A moment hierarchy for spins 7/2 on a tetrakis hexahedron

All 14 sites have spin s = 7/2. H = Σ J Sᵢ·Sⱼ over 36 bonds:
J = 1 on the path 1–2–…–14, 1–4, 1–6, 1–7, 2–4, 2–7, 2–12, 2–13, 3–10, 3–12, 4–6, 4–10, 5–9, 5–10, 6–8, 6–9, 7–13, 7–14, 8–14, 9–11, 9–14, 10–12, 11–14, 12–14
It has 4.4×10¹² states and 48 site symmetries. Enclose its ground-state energy E₀.

Bounds are rounded outwards (lower ones down, upper ones up). Gaps and percentages come from the printed bounds.

Luttinger–Tisza. As a matrix, J + diag(μ) ⪰ 0 for μ = 2 on {1,3,5,8,11,13} and 3 on {2,4,6,7,9,10,12,14}. Then H + ½Σ μSᵢ² is a sum of squares, and E₀ ≥ −½Σ μ s(s+1) = −½(6×2×15.75 + 8×3×15.75) ≥ −283.50. With s² instead, unentangled states have ⟨H⟩ ≥ −220.50.

Or split H into solvable pieces and their symmetry images, and add up the minima. S(A) sums the spins on the sites A:
  0.25 S(1,2,4)² ≥ 0.25×(1/2)×(3/2) = 0.1875 [24 images]
Pairs in several pieces get their full J: 2×0.5 = 1 on 1–2, 2–4 (and pairs equivalent by symmetry). Subtract the squares' s(s+1) terms, 18×15.75 = 283.5. So E₀ ≥ 24×0.1875 − 283.5 = −279. Luttinger–Tisza's optimum would make 0.25 S(1,2,4)² ≈ 0.00, below its minimum.

From above, couple spins of sizes a and b to c (a ⊗ b → c), step by step. In a coupled state Sᵢ acts as gᵢS(A) (projection theorem), with g = 1 at first. Joining A to B adds the energy K times the product S(A)·S(B), where K = Σ J gᵢgⱼ over the bonds between them:
  Align S(1,3,5,8,11,13) to 21: g = 1/6.
  Align S(2,6,10,14) to 14: g = 1/4.
  Align S(4,7,9,12) to 14: g = 1/4.
  S(2,6,10,14) with S(4,7,9,12), 14 ⊗ 14 → 16: product (272 − 210 − 210)/2 = −74, K = 12×1×(1/4)×(1/4) = 0.75, energy −55.5; g scales by 1/2 and 1/2.
  S(1,3,5,8,11,13) with S(2,4,6,7,9,10,12,14), 21 ⊗ 16 → 5: product (30 − 462 − 272)/2 = −352, K = 24×1×(1/8)×(1/6) = 0.5, energy −176.
So E₀ ≤ −55.5 − 176 = −231.5, with S = 5.

Matrix-product states of spin 7 keeping 10, 30, 100 and 300 multiplets (98 s) certify E₀ ≤ −225.90, −234.84, −237.90 and −238.52. From below, minimize ⟨H⟩ over moments that obey ⟨O†O⟩ ≥ 0 for O in a growing span of operators, and two commutator conditions that any ground state meets. Quadratics are Sᵢ·Sⱼ, Sᵢ×Sⱼ and the symmetric traceless tensors SᵢᵃSⱼᵇ (also with i = j). Gaps are relative to the best trial energy, −238.52:
  the identity and the 14 spins, which is Luttinger–Tisza with the best μ (7 moments, <0.1 s): E₀ ≥ −283.50, gap 19%
  + quadratics on the 36 bonds (76 moments, 0.1 s): E₀ ≥ −245.08, gap 2.8%
  + quadratics on 84 pairs within distance 2 (145 moments, 0.3 s): E₀ ≥ −240.74, gap 0.93%
  + quadratics on all 91 pairs (145 moments, 0.2 s): E₀ ≥ −240.38, gap 0.78%
  + ⟨[H, Sᵢ·Sⱼ×Sₖ]⟩ = 0 (145 moments, 0.2 s): E₀ ≥ −240.35, gap 0.77%
  + ⟨[O†, [H, O]]⟩ ≥ 0 (145 moments, 0.8 s): E₀ ≥ −240.15, gap 0.68%
  + Sᵢ(Sⱼ·Sₖ) and Sᵢ·Sⱼ×Sₖ on connected sites (1409 moments, 6 s): E₀ ≥ −238.87, gap 0.15%
So −17.063 ≤ E₀/14 ≤ −17.037. Entanglement gains at least −220.5 + 238.52 = 18.02, and the enclosure's width, 0.35, is 1.9% of that.

The quadratics gain 43.12 in reaching −240.38. That bound falls to −245.05 (11% of the gain lost) without Sᵢ·Sⱼ, falls to −277.05 (85% of the gain lost) without Sᵢ×Sⱼ and falls to −240.53 (under 1% of the gain lost) without the tensors.

Uncertified mean ⟨Sᵢ·Sⱼ⟩ in the last relaxation (trial state in brackets):
  distance 1: −6.85 (−6.62) on 24 pairs like 1–2, −6.20 (−6.64) on 12 pairs like 2–4
  distance 2: 11.82 (11.86) on 12 pairs like 1–3, −5.89 (−5.73) on 24 pairs like 1–9, 11.76 (11.79) on 12 pairs like 2–6
  distance 3: 11.40 (11.48) on 3 pairs like 1–11, −5.71 (−6.11) on 4 pairs like 2–9
The pieces' gap of 17% arises as the trial state's unrounded correlations give 0.25 S(1,2,4)² ≈ 1.9 against 0.1875.

With ⟨H⟩ at most the trial energy, quadratics and commutators certify that in any ground state ⟨Sᵢ·Sⱼ⟩, averaged over the 24 pairs like 1–2, is in [−7.85, −5.91], out of [−15.75, 12.25]. Likewise 24.2 ≤ S(S+1) ≤ 83, so the total spin is between 5 and 8.